# A lower bound from separate bonds, with squares for the couplings between them: 4 electrons in 5 orbitals of [H₂Al···H···H]⁺ with H1 1.95 Å from Al and 0.89 Å from H5

The reacting complex [H₂Al···H···H]⁺, with H1 1.95 Å from Al and 0.89 Å from H5, in a straight line. Bond lengths in Å: Al–H4 1.55. We keep 4 electrons in 5 atom-centred combinations of RHF/6-31G* orbitals, and freeze the other 12. They are 1 = s(H1), 2 = s(H5), 3 = sp(Al→H4), 4 = s(H4), 5 = p(Al). Only the Coulomb integrals (pp|qq) and the larger exchange integrals (pq|pq) are kept, and the mean field of the others is included in h. Off-diagonal elements of h that are smaller than 20 millihartree are dropped.

H = Σ h_pq E_pq + ½ Σ (pq|rs) (E_pq E_rs − δ_qr E_ps), where E_pq = a†_p↑ a_q↑ + a†_p↓ a_q↓. It is defined by these rounded integrals, in millihartree, with h_pq = h_qp and (pq|rs) = (qp|rs) = (rs|pq). Any others are zero.
h11 = −1628, h22 = −1368, h33 = −1279, h44 = −1429, h55 = −1208, h12 = −291, h13 = −49, h15 = −202, h25 = 24, h34 = −253, h35 = −65, h45 = 59
(11|11) = 844, (11|22) = 454, (11|33) = 240, (11|44) = 180, (11|55) = 304, (22|22) = 793, (22|33) = 168, (22|44) = 135, (22|55) = 197, (33|33) = 411, (33|44) = 370, (33|55) = 320, (44|44) = 801, (44|55) = 261, (55|55) = 337
(35|35) = 45

Proved bounds are rounded outwards, the gaps between them come from the printed numbers, and a number after “at most” is rounded up. Means, estimates and other approximate numbers below are rounded one at a time, so a list of them can miss its exact total in the last digit, and one that shows as zero may just be small. The bounds and gains that are used to compare choices come from unrounded coefficients, so a proof with rounded ones can differ from them. Choices that are combined are tuned again together, so their gains do not simply add.

The aim is to bound the lowest energy E of 4 electrons from below, while solving nothing larger than two orbitals. Write E12 for E_pq with p = 1 and q = 2, n1 = E11, T12 = E12 + E21, d1 = n1 (n1 − 1)/2 for double occupation, and |X|² = X†X.

An exchange integral K = (pq|pq) contributes −½ K n_p n_q − 2K S_p·S_q + K P_pq to H, where S_p is the spin in orbital p and P_pq = (E_pq² + E_qp²)/2 moves a pair. Between fragments, count its first term as part of the Coulomb repulsion.

## Choosing the fragments

Keep together pairs of orbitals that form bonds in the Hartree–Fock state, and give each fragment the number of electrons that it has there, rounded:
A: orbitals 1 and 2, joined by h12 = −291, with two electrons
B: orbitals 3 and 4, joined by h34 = −253, with two electrons
C: orbital 5, with no electrons
Solving each bond in the mean field of the rest gives occupations near m = (1.1, 0.9, 0.9, 1.1, 0). The potential that these put on each orbital from the other fragments is (414, 299.7, 415.2, 319.5, 1066.55). Measure each fragment's excess of electrons Q, and each bond's dipole D, from them:
QA = n1 + n2 − 2, QB = n3 + n4 − 2, QC = n5
DA = (n1 − n2)/2 − 0.1, DB = (n3 − n4)/2 + 0.1

Then, with the mean field's double counting as the constant,
H = −725.13 + HA + HB + HC + W − 49 T13 − 202 T15 + 24 T25 − 65 T35 + 59 T45 − 90 S3·S5 + 45 P35
HA = −1214 n1 − 1068.3 n2 + 844 d1 + 793 d2 + 454 n1 n2 − 291 T12
HB = −863.8 n3 − 1109.5 n4 + 411 d3 + 801 d4 + 370 n3 n4 − 253 T34
HC = −141.45 n5 + 337 d5
W = 180.75 QA QB + 250.5 QA QC + 46.5 QA DB + 279.25 QB QC + 58.5 QB DA + 107 QC DA + 36.5 QC DB + 27 DA DB

## A trial state

Each bond's lowest singlet comes from a 3 × 3 matrix. With the electrons created in the order of their orbitals, up before down, the fragments' states are close to
φA = 43|20⟩ + 50|↑↓⟩ − 50|↓↑⟩ + 32|02⟩, with ⟨HA⟩ ≈ −2262.3 and ⟨DA²⟩ ≈ 0.35
φB = 37|20⟩ + 50|↑↓⟩ − 50|↓↑⟩ + 43|02⟩, with ⟨HB⟩ ≈ −2006.4 and ⟨DB²⟩ ≈ 0.39
φC = |0⟩, with ⟨HC⟩ ≈ 0.0
From the unrounded means, their product Φ has an energy of about −4993.9. Mixing in a little of what the couplings do to it, in amounts that are tuned numerically with the whole of H, gives
ψ = (1 + 0.03 E13 − 0.02 E23 + 0.06 E31 + 0.04 E32 − 0.02 E41 + 0.28 E51 + 0.1 E52 + 0.03 E53 − 0.03 E54) Φ
and summing exactly over its determinants shows that E ≤ −5072.0.

## A first bound

Each T lies between −2 and 2, so the hops between fragments contribute at least −798. Each P_pq − 2 S_p·S_q is at least −1, as its two parts act on different occupations, so the exchange contributes at least −45. W has only cross terms, and since 2xy ≥ −x² − y², it becomes a sum of squares once enough of each Q² and D² is added. What is added is subtracted from that fragment's Hamiltonian. The amounts are tuned numerically. A Q² costs nothing so long as the fragment still prefers its own number of electrons, but a D² costs its mean value, so the tuning keeps those small.

Completing squares exactly, with the last Q eliminated, confirms that
W + 371 QA² + 105 QB² + 203 QC² + 24 DA² + 14 DB² ≥ 0.
Subtract from each fragment's Hamiltonian all the terms that were added for it to complete squares, and also μQ, with μ = −386, which changes nothing as the Q add up to zero. Its lowest levels with each number of electrons, rounded down, are then these.

| fragment | 0 | 1 | 2 | 3 | 4 |
| --- | --- | --- | --- | --- | --- |
| A | −2256.3 | −2203.8 | −2270.9 | −1982.7 | −1823.9 |
| B | −1192.2 | −1762.0 | −2012.0 | −1600.1 | −902.8 |
| C | 0.0 | 41.5 | 14.1 | none | none |

Adding the lowest of each gives E ≥ −725.13 − 798 − 45 − 2270.9 − 2012 = −5851.03.

The lower bound is at most 779.1 below the upper bound. Evaluating each nonnegative part in ψ shows where that slack lies.

| part | slack |
| --- | --- |
| the bound on the hops | 659.0 |
| the bound on the exchange | 45.0 |
| the quadratic form | 55.9 |
| fragment A, above its lowest level | 10.6 |
| fragment B, above its lowest level | 3.1 |
| fragment C, above its lowest level | 5.3 |
| rounding of the total and of the rows above | 0.2 |

## What to improve

The couplings lower the energy from Φ to ψ by only about 78.1, as they act at second order, while this bound pays for them at first order. The cure is to use squares whose large part gives zero on Φ.

For the hops, it may help to use each bond's bonding and antibonding orbitals, which are nearly full and nearly empty unless the bond is stretched. Name them after the bond, with a star for antibonding. Before normalizing, simple ones are
A = (1, 1) and A* = (1, −1) on orbitals 1 and 2, with ⟨nA*⟩ ≈ 0.05 in φA
B = (1, 1) and B* = (1, −1) on orbitals 3 and 4, with ⟨nB*⟩ ≈ 0.03 in φB
Between the normalized orbitals, the hops are
−24.5 T(A, B) − 24.5 T(A, B*) − 24.5 T(A*, B) − 24.5 T(A*, B*) − (178/√2) T(A, 5) − (226/√2) T(A*, 5) − (6/√2) T(B, 5) − (124/√2) T(B*, 5)

With the best coefficients, better squares would gain this much (computed, not proved).

| better squares for | gain |
| --- | --- |
| the hops as they stand | 373.9 |
| the hops in terms of bonding and antibonding orbitals | 561.9 |
| the exchange | 43.2 |
| the dipoles | 13.1 |

The gain for the dipoles alone is no more than 2% of the gap between the bounds, so we don't try those squares together with the others.

Combined with the exchange, the two ways of treating the hops would gain about 407.0 and 591.9 in all, when tuned together. Treat the hops in terms of bonding and antibonding orbitals and the exchange.

Besides rounding, two things can make a proof fall short: its tuning leaves safety margins, and it doesn't split a coupling between two fragments if either unrounded part would be under a fifth of it.

## Squares for the hops that Pauli's principle blocks

A hop τ T between two nearly full orbitals p and q can hardly act. Summing over spin, |α a_p† − τ a_q†|²/α = τ T_pq + α (2 − n_p) + (τ²/α)(2 − n_q), in which both new terms nearly vanish on Φ. Between two nearly empty orbitals, use |α a_p + τ a_q|²/α in the same way. With α tuned, and rounding up,
−24.5 T(A, B) + 28.1(2 − nA) + 21.4(2 − nB) ≥ 0
−24.5 T(A*, B*) + 21.4 nA* + 28.1 nB* ≥ 0
−(226/√2) T(A*, 5) + 310 nA* + 82.4 n5 ≥ 0
−(124/√2) T(B*, 5) + 195 nB* + 39.5 n5 ≥ 0

## Squares for the charge transfer

Let [Q > 0] and [Q < 0] project on too many and too few electrons in the fragment of orbital p. Removing an electron from p either starts from Q > 0 or ends at Q < 0, so, summing over spin,
|α a_p [Q > 0] + τ a_q|²/α + |α′ a_p† [Q < 0] − τ a_q†|²/α′ = τ T_pq + α n_p [Q > 0] + (τ²/α) n_q + α′ (2 − n_p) [Q < 0] + (τ²/α′)(2 − n_q).
The terms with α and α′ act only on ionized fragments, whose levels have room to come down. A hop's coefficient can be split into a part τ for each of its ends, to use the room in both fragments. With tuned values, and rounding up,
−24.5 T(A, B*) + 150 nB* [QB > 0] + 4.1 nA + 17.6(2 − nB*) [QB < 0] + 34.2(2 − nA) ≥ 0
−24.5 T(A*, B) + 96 nA* [QA > 0] + 6.3 nB + 23.9(2 − nA*) [QA < 0] + 25.2(2 − nB) ≥ 0
−(100/√2) T(A, 5) + 151 nA [QA > 0] + 33.2 n5 + 120(2 − nA) [QA < 0] + 41.7(2 − n5) ≥ 0
−(78/√2) T(A, 5) + 76.7 n5 [QC > 0] + 39.7 nA ≥ 0
−(6/√2) T(B, 5) + 5.5 n5 [QC > 0] + 3.3 nB ≥ 0

## Squares for the exchange

The spin S_p of one orbital in a bond turns the bond's singlet into its triplet. So does the anti-Hermitian spin current S_pq − S_qp, where S_pq = ½ a_p† σ a_q with σ the Pauli matrices. A combination Y of the two annihilates the singlet if, apart from its sign, the current's coefficient is the covalent amplitude divided by the sum of the ionic ones. Rounding that gives
Y3 = S3 − 0.63(S34 − S43)

The spin of a filled or empty orbital gives zero on Φ as it is, so there Y_p = S_p. For a spin S_r in another fragment, summing over components, |α Y_p + ½ τ S_r|²/α = τ S_p·S_r + α |Y_p|² + (τ²/4α) S_r², and α can grow until an excited level of p's fragment comes down to its ground state. With tuned values, and rounding up,
−90 S3·S5 + 61.7|Y3|² + 32.9 S5² ≥ 0

Removing a pair from orbital p, with b_p = a_p↓ a_p↑, either starts from Q > 0 in its fragment or ends at Q < −1. With brackets for the projectors on these, and e_p = 1 − n_p + d_p for an empty orbital, the squares |α b_p [Q > 0] + τ b_q|²/α + |α′ b_p† [Q < −1] + τ b_q†|²/α′ give, after rounding up,
45 P35 + 153 d3 [QB > 0] + 13.3 d5 + 362 e3 [QB < −1] + 5.6 e5 ≥ 0

## The improved bound

Completing squares exactly, with the last Q eliminated, confirms that
W + 108 QA² + 116 QB² + 180 QC² + 97 DA² + 25 DB² ≥ 0.
Subtract from each fragment's Hamiltonian all the terms that were added for it to complete squares, and also μQ, with μ = −540, which changes nothing as the Q add up to zero. Its lowest levels with each number of electrons, rounded down, are then these.

| fragment | 0 | 1 | 2 | 3 | 4 |
| --- | --- | --- | --- | --- | --- |
| A | −1925.4 | −2404.1 | −2407.4 | −2403.1 | −1709.0 |
| B | −2034.7 | −2044.7 | −2047.7 | −2041.2 | −1557.3 |
| C | −89.0 | −85.2 | −73.8 | none | none |

Adding the lowest of each gives E ≥ −725.13 − 2407.4 − 2047.7 − 89 = −5269.23.

The lower bound is at most 197.3 below the upper bound. Evaluating each nonnegative part in ψ shows where that slack lies.

| part | slack |
| --- | --- |
| the squares for T(A, B) | 5.4 |
| the squares for T(A, B*) | 9.4 |
| the squares for T(A*, B) | 17.7 |
| the squares for T(A*, B*) | 1.5 |
| the squares for T(A, 5) | 64.1 |
| the squares for T(A*, 5) | 14.2 |
| the squares for T(B, 5) | 7.2 |
| the squares for T(B*, 5) | 6.3 |
| the squares for S3·S5 | 3.3 |
| the squares for P35 | 5.4 |
| the quadratic form | 46.4 |
| fragment A, above its lowest level | 9.6 |
| fragment B, above its lowest level | 6.1 |
| fragment C, above its lowest level | 0.5 |
| rounding of the total and of the rows above | 0.2 |

## Result

So, rounding outwards, −5269.3 ≤ E ≤ −5072.0 is proved for this Hamiltonian. The window is 197.3 millihartree wide. Diagonalizing in floating point gives E ≈ −5080.7, which isn't part of the proof.

# The same method for 4 electrons in 5 orbitals of [H₂Al···H···H]⁺ with H1 2.84 Å from Al and 0.78 Å from H5

The reacting complex [H₂Al···H···H]⁺, with H1 2.84 Å from Al and 0.78 Å from H5, in a straight line. Bond lengths in Å: Al–H4 1.55. We keep 4 electrons in 5 atom-centred combinations of RHF/6-31G* orbitals, and freeze the other 12. They are 1 = s(H1), 2 = s(H5), 3 = sp(Al→H4), 4 = s(H4), 5 = p(Al). Only the Coulomb integrals (pp|qq) and the larger exchange integrals (pq|pq) are kept, and the mean field of the others is included in h. Off-diagonal elements of h that are smaller than 20 millihartree are dropped.

H = Σ h_pq E_pq + ½ Σ (pq|rs) (E_pq E_rs − δ_qr E_ps), where E_pq = a†_p↑ a_q↑ + a†_p↓ a_q↓. It is defined by these rounded integrals, in millihartree, with h_pq = h_qp and (pq|rs) = (qp|rs) = (rs|pq). Any others are zero.
h11 = −1446, h22 = −1282, h33 = −1188, h44 = −1362, h55 = −1120, h12 = −330, h15 = −90, h25 = 23, h34 = −253, h35 = −73, h45 = 69
(11|11) = 810, (11|22) = 467, (11|33) = 182, (11|44) = 144, (11|55) = 230, (22|22) = 808, (22|33) = 136, (22|44) = 113, (22|55) = 160, (33|33) = 413, (33|44) = 369, (33|55) = 313, (44|44) = 800, (44|55) = 255, (55|55) = 332
(35|35) = 43

The aim is to bound the lowest energy E of 4 electrons from below, while solving nothing larger than two orbitals.

## Choosing the fragments

Keep together pairs of orbitals that form bonds in the Hartree–Fock state, and give each fragment the number of electrons that it has there, rounded:
A: orbitals 1 and 2, joined by h12 = −330, with two electrons
B: orbitals 3 and 4, joined by h34 = −253, with two electrons
C: orbital 5, with no electrons
Solving each bond in the mean field of the rest gives occupations near m = (1.1, 0.9, 0.9, 1.1, 0). The potential that these put on each orbital from the other fragments is (322.2, 246.7, 322.6, 260.1, 939.85). Measure each fragment's excess of electrons Q, and each bond's dipole D, from them:
QA = n1 + n2 − 2, QB = n3 + n4 − 2, QC = n5
DA = (n1 − n2)/2 − 0.1, DB = (n3 − n4)/2 + 0.1

Then, with the mean field's double counting as the constant,
H = −576.45 + HA + HB + HC + W − 90 T15 + 23 T25 − 73 T35 + 69 T45 − 86 S3·S5 + 43 P35
HA = −1123.8 n1 − 1035.3 n2 + 810 d1 + 808 d2 + 467 n1 n2 − 330 T12
HB = −865.4 n3 − 1101.9 n4 + 413 d3 + 800 d4 + 369 n3 n4 − 253 T34
HC = −180.15 n5 + 332 d5
W = 143.75 QA QB + 195 QA QC + 30.5 QA DB + 273.25 QB QC + 38.5 QB DA + 70 QC DA + 36.5 QC DB + 15 DA DB

## A trial state

Each bond's lowest singlet comes from a 3 × 3 matrix. With the electrons created in the order of their orbitals, up before down, the fragments' states are close to
φA = 43|20⟩ + 50|↑↓⟩ − 50|↓↑⟩ + 35|02⟩, with ⟨HA⟩ ≈ −2206.3 and ⟨DA²⟩ ≈ 0.38
φB = 37|20⟩ + 50|↑↓⟩ − 50|↓↑⟩ + 42|02⟩, with ⟨HB⟩ ≈ −2000.4 and ⟨DB²⟩ ≈ 0.39
φC = |0⟩, with ⟨HC⟩ ≈ 0.0
From the unrounded means, their product Φ has an energy of about −4783.1. Mixing in a little of what the couplings do to it, in amounts that are tuned numerically with the whole of H, gives
ψ = (1 + 0.12 E51 + 0.04 E52 + 0.05 E53 − 0.04 E54) Φ
and summing exactly over its determinants shows that E ≤ −4795.3.

## A first bound

Each T lies between −2 and 2, so the hops between fragments contribute at least −510. Each P_pq − 2 S_p·S_q is at least −1, as its two parts act on different occupations, so the exchange contributes at least −43.

Completing squares exactly, with the last Q eliminated, confirms that
W + 376 QA² + 283 QB² + 162 QC² + 11 DA² + 8 DB² ≥ 0.
Subtract from each fragment's Hamiltonian all the terms that were added for it to complete squares, and also μQ, with μ = −348, which changes nothing as the Q add up to zero. Its lowest levels with each number of electrons, rounded down, are then these.

| fragment | 0 | 1 | 2 | 3 | 4 |
| --- | --- | --- | --- | --- | --- |
| A | −2200.2 | −2139.3 | −2210.4 | −1859.2 | −1640.4 |
| B | −1828.1 | −1895.7 | −2003.6 | −1807.8 | −1681.7 |
| C | 0.0 | 5.8 | 19.7 | none | none |

Adding the lowest of each gives E ≥ −576.45 − 510 − 43 − 2210.4 − 2003.6 = −5343.45.

The lower bound is at most 548.2 below the upper bound.

| part | slack |
| --- | --- |
| the bound on the hops | 487.1 |
| the bound on the exchange | 43.0 |
| the quadratic form | 15.8 |
| fragment A, above its lowest level | 2.0 |
| fragment B, above its lowest level | 0.2 |
| fragment C, above its lowest level | 0.2 |
| rounding of the total and of the rows above | −0.1 |

## What to improve

The couplings lower the energy from Φ to ψ by only about 12.2, as they act at second order, while this bound pays for them at first order.

For the hops, it may help to use each bond's bonding and antibonding orbitals, which are nearly full and nearly empty unless the bond is stretched. Before normalizing, simple ones are
A = (1, 1) and A* = (1, −1) on orbitals 1 and 2, with ⟨nA*⟩ ≈ 0.03 in φA
B = (1, 1) and B* = (1, −1) on orbitals 3 and 4, with ⟨nB*⟩ ≈ 0.03 in φB
Between the normalized orbitals, the hops are
−(67/√2) T(A, 5) − (113/√2) T(A*, 5) − (4/√2) T(B, 5) − (142/√2) T(B*, 5)

With the best coefficients, better squares would gain this much (computed, not proved).

| better squares for | gain |
| --- | --- |
| the hops as they stand | 311.8 |
| the hops in terms of bonding and antibonding orbitals | 476.9 |
| the exchange | 41.9 |
| the dipoles | 6.5 |

The gain for the dipoles alone is no more than 2% of the gap between the bounds, so we don't try those squares together with the others.

Combined with the exchange, the two ways of treating the hops would gain about 346.0 and 515.0 in all, when tuned together. Treat the hops in terms of bonding and antibonding orbitals and the exchange.

## Squares for the hops that Pauli's principle blocks

With α tuned, and rounding up,
−(113/√2) T(A*, 5) + 124 nA* + 51.5 n5 ≥ 0
−(142/√2) T(B*, 5) + 141 nB* + 71.6 n5 ≥ 0

## Squares for the charge transfer

With tuned values, and rounding up,
−(67/√2) T(A, 5) + 305 nA [QA > 0] + 7.4 n5 + 213(2 − nA) [QA < 0] + 10.6(2 − n5) ≥ 0
−(4/√2) T(B, 5) + 40 nB [QB > 0] + 0.2 n5 + 36(2 − nB) [QB < 0] + 0.3(2 − n5) ≥ 0

## Squares for the exchange

The spin S_p of one orbital in a bond turns the bond's singlet into its triplet. So does the anti-Hermitian spin current S_pq − S_qp, where S_pq = ½ a_p† σ a_q with σ the Pauli matrices. A combination Y of the two annihilates the singlet if, apart from its sign, the current's coefficient is the covalent amplitude divided by the sum of the ionic ones. Rounding that gives
Y3 = S3 − 0.63(S34 − S43)

With tuned values, and rounding up,
−86 S3·S5 + 91.7|Y3|² + 20.2 S5² ≥ 0

Removing a pair from orbital p, with b_p = a_p↓ a_p↑, either starts from Q > 0 in its fragment or ends at Q < −1. With brackets for the projectors on these, and e_p = 1 − n_p + d_p for an empty orbital, the squares |α b_p [Q > 0] + τ b_q|²/α + |α′ b_p† [Q < −1] + τ b_q†|²/α′ give
16 P35 + 212 d3 [QB > 0] + 1.3 d5 + 204 e3 [QB < −1] + 1.3 e5 ≥ 0
27 P35 + 52 d5 [QC > 0] + 14.1 d3 ≥ 0

## The improved bound

Completing squares exactly, with the last Q eliminated, confirms that
W + 114 QA² + 196 QB² + 150 QC² + 25 DA² + 6 DB² ≥ 0.
Subtract from each fragment's Hamiltonian all the terms that were added for it to complete squares, and also μQ, with μ = −468, which changes nothing as the Q add up to zero. Its lowest levels with each number of electrons, rounded down, are then these.

| fragment | 0 | 1 | 2 | 3 | 4 |
| --- | --- | --- | --- | --- | --- |
| A | −1818.3 | −2216.4 | −2220.2 | −2214.2 | −1210.5 |
| B | −1996.1 | −1982.5 | −2010.2 | −2004.1 | −1681.8 |
| C | −23.1 | −18.9 | −7.0 | none | none |

Adding the lowest of each gives E ≥ −576.45 − 2220.2 − 2010.2 − 23.1 = −4829.95.

The lower bound is at most 34.7 below the upper bound.

| part | slack |
| --- | --- |
| the squares for T(A, 5) | 5.6 |
| the squares for T(A*, 5) | 3.8 |
| the squares for T(B, 5) | 0.5 |
| the squares for T(B*, 5) | 5.6 |
| the squares for S3·S5 | 0.4 |
| the squares for P35 | 3.6 |
| the quadratic form | 13.2 |
| fragment A, above its lowest level | 0.6 |
| fragment B, above its lowest level | 1.1 |
| fragment C, above its lowest level | 0.1 |
| rounding of the total and of the rows above | 0.2 |

## Result

So, rounding outwards, −4830.0 ≤ E ≤ −4795.3 is proved for this Hamiltonian. The window is 34.7 millihartree wide. Diagonalizing in floating point gives E ≈ −4796.6, which isn't part of the proof.